Is the CCSD density matrix that of any state? H₂NNCO with its C–N1–N2–H1 dihedral at 150°, (10e, 8o)

The model geometry is Cs, with these bond lengths in Å: C–O 1.16; C–N1 1.19; N1–N2 1.38; N2–H1, N2–H2 1.02. Angles: C–N1–N2 142°, O–C–N1 164°, H1–N2–N1 108°. Dihedrals: C–N1–N2–H1 121°, O–C–N1–N2 180°. From there the two halves turn rigidly about N1–N2, until the dihedral C–N1–N2–H1 is 150°. H is the Coulomb Hamiltonian of 10 electrons in the 8 natural orbitals of a singlet CASSCF/cc-pVDZ solution, with 10 inner orbitals kept full. This finite model is defined by its integrals in double precision, and its lower bounds say nothing about the continuum.

Orbitals (main atomic weights):
1: π(C–O, C–N1); O 2p 46%, C 2p 40%
2: π(C–O, C–N1); O 2p 34%, C 2p 34%, N1 2p 19%
3: σ(N1–N2); N2 2p 40%, N1 2p 33%
4: nonbonding; N1 2p 56%, O 2p 39%
5: nonbonding; N1 2p 52%, O 2p 38%
6: π*(C–O, C–N1); C 2p 52%, O 2p 19%
7: π*(C–O, C–N1); C 2p 55%, N1 2p 24%
8: σ*(N1–N2); N2 2p 40%, N1 2p 30%

The determinant Φ with occupations |22222000⟩ lies at −222.7480 hartree. E is H's lowest singlet eigenvalue, in millihartree (mEh) from there, and −E will be called the correlation energy. Which positivity conditions do the CCSD moments break, and does that take the CCSD energy below E?

Energy bounds are rounded outwards (lower ones down, upper ones up), and the Hartree–Fock, MP2, CCSD and CCSD(T) energies towards E. The bounds' gaps, and the percentages that follow, come from the printed numbers.

⟨H⟩ is linear in the one- and two-electron density matrices (the moments), so its minimum under conditions that every state obeys is a lower bound, here certified in interval arithmetic. The minimizing moments are called the optimum. With annihilators a, occupations n = a†a and their total N, ⟨B†B⟩ ≥ 0 for any linear combination B of monomials aa (D), a†a† (Q) or a†a (G). For aaa (T1) or a†aa (T2), the three-electron terms cancel in ⟨B†B + BB†⟩ ≥ 0. The moments are spin-invariant, and obey the sum rules ⟨X(N − 10)⟩ = ⟨XS_z⟩ = 0 for X = 1 or a†a.

Full CI (1,176 singlet functions) gives a state Ψ with the leading weights |22222000⟩ 0.928, |22211110⟩ 0.017, |22220200⟩ 0.0087, |22202020⟩ 0.0075, |22022002⟩ 0.0063, |11222110⟩ 0.0057. Ψ proves E ≤ −113.745 and is numerically exact, so a lower bound's gap to that is its own slack. MP2, CCSD (iterated from the CISD amplitudes) and CCSD(T) are floating-point values for the same H, on the restricted Hartree–Fock solution that Φ relaxes to. Its HOMO–LUMO gap is 0.73 hartree. In mEh from Φ, it lies at −2.182, MP2 at −96.606, CCSD at −106.401 and CCSD(T) at −112.854.

The CCSD moments are symmetrized matrix elements between its left (Λ) and right states. They obey the sum rules and give its energy, but since the two states differ, squares need not be positive. Like the optima, they are uncertified. In this selection, n with no arrow counts both spins, and S is an orbital's spin.
rounded mean of | Ψ | CCSD | DQG+T1+T2 | DQG
n₁ | 1.983 | 1.988 | 1.983 | 1.980
n₂ | 1.979 | 1.984 | 1.979 | 1.975
n₃ | 1.978 | 1.979 | 1.978 | 1.976
n₄ | 1.956 | 1.965 | 1.956 | 1.950
n₅ | 1.953 | 1.963 | 1.953 | 1.948
n₆ | 0.067 | 0.052 | 0.067 | 0.074
n₇ | 0.061 | 0.048 | 0.062 | 0.070
n₈ | 0.022 | 0.022 | 0.022 | 0.028
a†₆↑a†₆↓a₅↓a₅↑ | −0.092 | −0.088 | −0.093 | −0.099
a†₇↑a†₇↓a₄↓a₄↑ | −0.086 | −0.083 | −0.087 | −0.094
a†₈↑a†₈↓a₃↓a₃↑ | −0.082 | −0.082 | −0.082 | −0.086
S₄·S₇ | −0.015 | −0.011 | −0.015 | −0.016
S₅·S₆ | −0.014 | −0.011 | −0.014 | −0.016

An eigenvalue is the least value of a condition's mean square over B with coefficients of norm 1. For the CCSD moments:
condition | eigenvalue | its operator B
D | −0.00005 | 0.81 a₈↓a₈↑ − 0.40 a₈↓a₆↑ + 0.40 a₈↑a₆↓ + …
Q | −0.00011 | 0.68 a†₄↑a†₄↓ + 0.41 a†₄↑a†₅↓ − 0.41 a†₄↓a†₅↑ + 0.38 a†₁↑a†₁↓ − 0.13 a†₃↑a†₃↓ + …
G | −0.00007 | 0.54 a†₄↑a₇↑ − 0.54 a†₄↓a₇↓ − 0.36 a†₃↑a₈↑ + 0.36 a†₃↓a₈↓ + 0.23 a†₅↑a₇↑ + …
T1 | −0.00006 | 0.83 a₇↓a₇↑a₁↑ + 0.27 a₇↓a₇↑a₂↑ − 0.26 a₇↓a₆↑a₂↑ + 0.18 a₆↓a₆↑a₂↑ + 0.17 a₇↑a₆↓a₂↑ + …
T2 | −0.00008 | 0.54 a†₅↓a₆↑a₂↑ − 0.49 a†₅↓a₇↑a₁↑ + 0.32 a†₄↓a₇↑a₁↑ − 0.30 a†₄↓a₆↑a₂↑ − 0.17 a†₅↓a₆↑a₃↑ + …

CCSD violates Q, for example on orbitals 4, 5 [nonbonding] and 6, 7 [π*(C–O, C–N1)]. Take B₁ = a†₆↑a†₇↑ and B₂ = a†₄↑a†₅↑.
rounded mean of | Ψ | CCSD
B₁†B₁ = (1−n₆↑)(1−n₇↑) = 1 − n₆↑ − n₇↑ + n₆↑n₇↑ | 0.943775 | 0.954290
B₂†B₂ = (1−n₄↑)(1−n₅↑) = 1 − n₄↑ − n₅↑ + n₄↑n₅↑ | 0.004926 | 0.003019
B₁†B₂ = a₇↑a₆↑a†₄↑a†₅↑ = a†₄↑a†₅↑a₇↑a₆↑ | 0.061245 | 0.053851
In the last column the cross term's size exceeds the Cauchy–Schwarz limit √(0.954290×0.003019) = 0.053675. For B = B₁ − 17B₂, ⟨B†B⟩ = 0.954290 + 289×0.003019 − 34×0.053851 = −0.004153, against 0.285059 in Ψ.

CCSD violates T1, for example on orbitals 1 [π(C–O, C–N1)], 3 [σ(N1–N2)], 4, 5 [nonbonding], 6, 7 [π*(C–O, C–N1)] and 8 [σ*(N1–N2)]. Take B₁ = a₅↑a₄↑a₁↑, B₂ = a₇↑a₆↑a₁↑, B₃ = a₇↑a₆↑a₄↑ and B₄ = a₈↑a₆↑a₃↑, with {B₁†, B₄} = 0 (braces are anticommutators).
rounded mean of | Ψ | CCSD
{B₁†, B₁} = n₁↑n₄↑n₅↑ + (1−n₁↑)(1−n₄↑)(1−n₅↑) = 1 − n₁↑ − n₄↑ − n₅↑ + n₁↑n₄↑ + n₁↑n₅↑ + n₄↑n₅↑ | 0.951992 | 0.961163
{B₂†, B₂} = n₁↑n₆↑n₇↑ + (1−n₁↑)(1−n₆↑)(1−n₇↑) | 0.005545 | 0.003051
{B₃†, B₃} = n₄↑n₆↑n₇↑ + (1−n₄↑)(1−n₆↑)(1−n₇↑) | 0.002414 | 0.001359
{B₄†, B₄} = n₃↑n₆↑n₈↑ + (1−n₃↑)(1−n₆↑)(1−n₈↑) | 0.000360 | 0.000325
{B₁†, B₂} = [n₁↑ + (1−n₁↑)]a†₄↑a†₅↑a₇↑a₆↑ = a†₄↑a†₅↑a₇↑a₆↑ | 0.061245 | 0.053851
{B₁†, B₃} = −[n₄↑ + (1−n₄↑)]a†₁↑a†₅↑a₇↑a₆↑ = −a†₁↑a†₅↑a₇↑a₆↑ | −0.005592 | −0.004235
{B₂†, B₃} = [n₆↑n₇↑ − (1−n₆↑)(1−n₇↑)]a†₁↑a₄↑ = −(1 − n₆↑ − n₇↑)a†₁↑a₄↑ | −0.000730 | −0.000424
{B₂†, B₄} = [n₆↑ + (1−n₆↑)]a†₁↑a†₇↑a₈↑a₃↑ = a†₁↑a†₇↑a₈↑a₃↑ | 0.000110 | 0.000108
{B₃†, B₄} = [n₆↑ + (1−n₆↑)]a†₄↑a†₇↑a₈↑a₃↑ = a†₄↑a†₇↑a₈↑a₃↑ | −0.000243 | −0.000239
For B = B₁ − 18B₂ − 2B₃ + 5B₄, the last column gives ⟨B†B + BB†⟩ = 0.961163 + 324×0.003051 + 4×0.001359 + 25×0.000325 − 36×0.053851 + 4×0.004235 − 72×0.000424 − 180×0.000108 + 20×0.000239 = −0.003636, against 0.517276 in Ψ.

The lower bounds L are:
conditions | L | gap over −E | seconds
DQ | −548.564 | 382% | 1.0
DQG | −123.839 | 8.9% | 1.0
DQG+T1 | −119.762 | 5.3% | 2.5
DQG+T1+T2 | −114.147 | 0.35% | 22
Each comes with an identity ⟨H⟩ − L = a sum of squares, which holds for any moments that obey the sum rules. Split by condition, the certificates found give, in mEh:
certificate | moments | D | Q | G | T1 | T2 | rounding | ⟨H⟩ − L
DQ | Ψ | 94.665 | 340.153 | – | – | – | 0.001 | 434.819
DQ | CCSD | 93.430 | 348.733 | – | – | – | 0.000 | 442.163
DQG | Ψ | 0.441 | 2.574 | 7.077 | – | – | 0.002 | 10.094
DQG | CCSD | 0.341 | 4.010 | 13.087 | – | – | 0.000 | 17.438
DQG+T1 | Ψ | 0.066 | 1.187 | 2.456 | 2.307 | – | 0.001 | 6.017
DQG+T1 | CCSD | 0.049 | 2.253 | 8.697 | 2.363 | – | −0.001 | 13.361
DQG+T1+T2 | Ψ | 0.001 | 0.009 | 0.080 | 0.008 | 0.302 | 0.002 | 0.402
DQG+T1+T2 | CCSD | 0.001 | 0.120 | 0.511 | 0.009 | 7.105 | 0.000 | 7.746

CCSD is at least 7.344 mEh above E (about 6.5% of −E), although no state has its moments. CCSD(T) is at least 0.891 mEh above E (about 0.78% of −E). MP2 is at least 17.139 mEh above E (about 15% of −E).